Testing eight moments of four fermion modes

The c are fermion operators, and n = c†c. Does any state have these means?
  (a) ⟨n₃⟩ = 0.5, ⟨n₄⟩ = 0.95, ⟨n₁n₃⟩ = 0.05, ⟨n₁n₄⟩ = 0.55, ⟨n₃n₄⟩ = 0.1, ⟨c†₃c₄⟩ = 0.05, ⟨n₁c†₃c₄⟩ = 0.45, ⟨c†₁c†₃c₄c₂⟩ = 0.3
  (b) ⟨n₃⟩ = 1, ⟨n₄⟩ = 0.7, ⟨n₁n₃⟩ = 0.1, ⟨n₁n₄⟩ = 0.6, ⟨n₃n₄⟩ = 0.05, ⟨c†₃c₄⟩ = −0.25, ⟨n₁c†₃c₄⟩ = 0.1, ⟨c†₁c†₃c₄c₂⟩ = 0.3
  (c) ⟨n₃⟩ = 0.7, ⟨n₄⟩ = 0.7, ⟨n₁n₃⟩ = 0.05, ⟨n₁n₄⟩ = 0.2, ⟨n₃n₄⟩ = 0.45, ⟨c†₃c₄⟩ = 0.2, ⟨n₁c†₃c₄⟩ = 0.1, ⟨c†₁c†₃c₄c₂⟩ = 0.05
  (d) ⟨n₃⟩ = 0.68, ⟨n₄⟩ = 0.42, ⟨n₁n₃⟩ = 0.08, ⟨n₁n₄⟩ = 0.02, ⟨n₃n₄⟩ = 0.08, ⟨c†₃c₄⟩ = 0.18, ⟨n₁c†₃c₄⟩ = −0.34, ⟨c†₁c†₃c₄c₂⟩ = −0.16

(a) For A = x₁·n₃c₁ + x₂·c†₄c₃c₁ + x₃·n₄c₂ with real x, every state has ⟨A†A + AA†⟩ = xᵀMx ≥ 0 (the T2 condition). Here Mᵢⱼ is the real part of ⟨Oᵢ†Oⱼ + OⱼOᵢ†⟩, for the operators O in A. The given means are real, so the adjoint of each operator has the same mean:
  M₁₁ = ⟨n₃⟩; M₁₂ = ⟨c†₃c₄⟩ − ⟨n₁c†₃c₄⟩; M₁₃ = 0
  M₂₂ = ⟨n₄⟩ + ⟨n₁n₃⟩ − ⟨n₁n₄⟩ − ⟨n₃n₄⟩; M₂₃ = ⟨c†₁c†₃c₄c₂⟩
  M₃₃ = ⟨n₄⟩
With the given numbers, M = [[0.5, −0.4, 0], [−0.4, 0.35, 0.3], [0, 0.3, 0.95]]. No principal 2 × 2 minor is negative. Completing squares,
  20xᵀMx = (2/5)(5x₁ − 4x₂)² + (3/5)(x₂ + 10x₃)² − 41x₃².

The squared forms are independent, so a negative coefficient makes xᵀMx negative for some x, and no state has these means. For example, A = 2n₃c₁ − n₄c₂ + 2c†₄c₃c₁ demands 4⟨n₃⟩ + 5⟨n₄⟩ + 8⟨c†₃c₄⟩ + 4⟨n₁n₃⟩ − 4⟨n₁n₄⟩ − 4⟨n₃n₄⟩ − 8⟨n₁c†₃c₄⟩ − 4⟨c†₁c†₃c₄c₂⟩ ≥ 0, but 4·0.5 + 5·0.95 + 8·0.05 + 4·0.05 − 4·0.55 − 4·0.1 − 8·0.45 − 4·0.3 = −0.05.

(b) With the given numbers, M = [[1, −0.35, 0], [−0.35, 0.15, 0.3], [0, 0.3, 0.7]]. Completing squares,
  20xᵀMx = (2/7)(3x₂ + 7x₃)² + (1/21)(−49x₁ + 3x₂)² − (283/3)x₁².

No state has these means: A = n₃c₁ − n₄c₂ + 2c†₄c₃c₁ demands ⟨n₃⟩ + 5⟨n₄⟩ + 4⟨c†₃c₄⟩ + 4⟨n₁n₃⟩ − 4⟨n₁n₄⟩ − 4⟨n₃n₄⟩ − 4⟨n₁c†₃c₄⟩ − 4⟨c†₁c†₃c₄c₂⟩ ≥ 0, but 1 + 5·0.7 + 4·(−0.25) + 4·0.1 − 4·0.6 − 4·0.05 − 4·0.1 − 4·0.3 = −0.3.

(c) With the given numbers, M = [[0.7, 0.1, 0], [0.1, 0.1, 0.05], [0, 0.05, 0.7]]. Completing squares,
  20xᵀMx = (2/7)(7x₁ + x₂)² + (1/84)(12x₂ + 7x₃)² + (161/12)x₃².

No square has a negative coefficient, which proves nothing by itself. But the means are those of |1100⟩ + |1010⟩ + 2|1001⟩ + 2|0110⟩ + |0101⟩ + 3|0011⟩ (created in the order of the modes), of squared norm 20.

(d) With the given numbers, M = [[0.68, 0.52, 0], [0.52, 0.4, −0.16], [0, −0.16, 0.42]]. Completing squares,
  50xᵀMx = (2/17)(17x₁ + 13x₂)² + (2/17)(x₂ − 68x₃)² − 523x₃².

No state has these means: A = n₃c₁ − n₄c₂ − 2c†₄c₃c₁ demands ⟨n₃⟩ + 5⟨n₄⟩ − 4⟨c†₃c₄⟩ + 4⟨n₁n₃⟩ − 4⟨n₁n₄⟩ − 4⟨n₃n₄⟩ + 4⟨n₁c†₃c₄⟩ + 4⟨c†₁c†₃c₄c₂⟩ ≥ 0, but 0.68 + 5·0.42 − 4·0.18 + 4·0.08 − 4·0.02 − 4·0.08 + 4·(−0.34) + 4·(−0.16) = −0.02.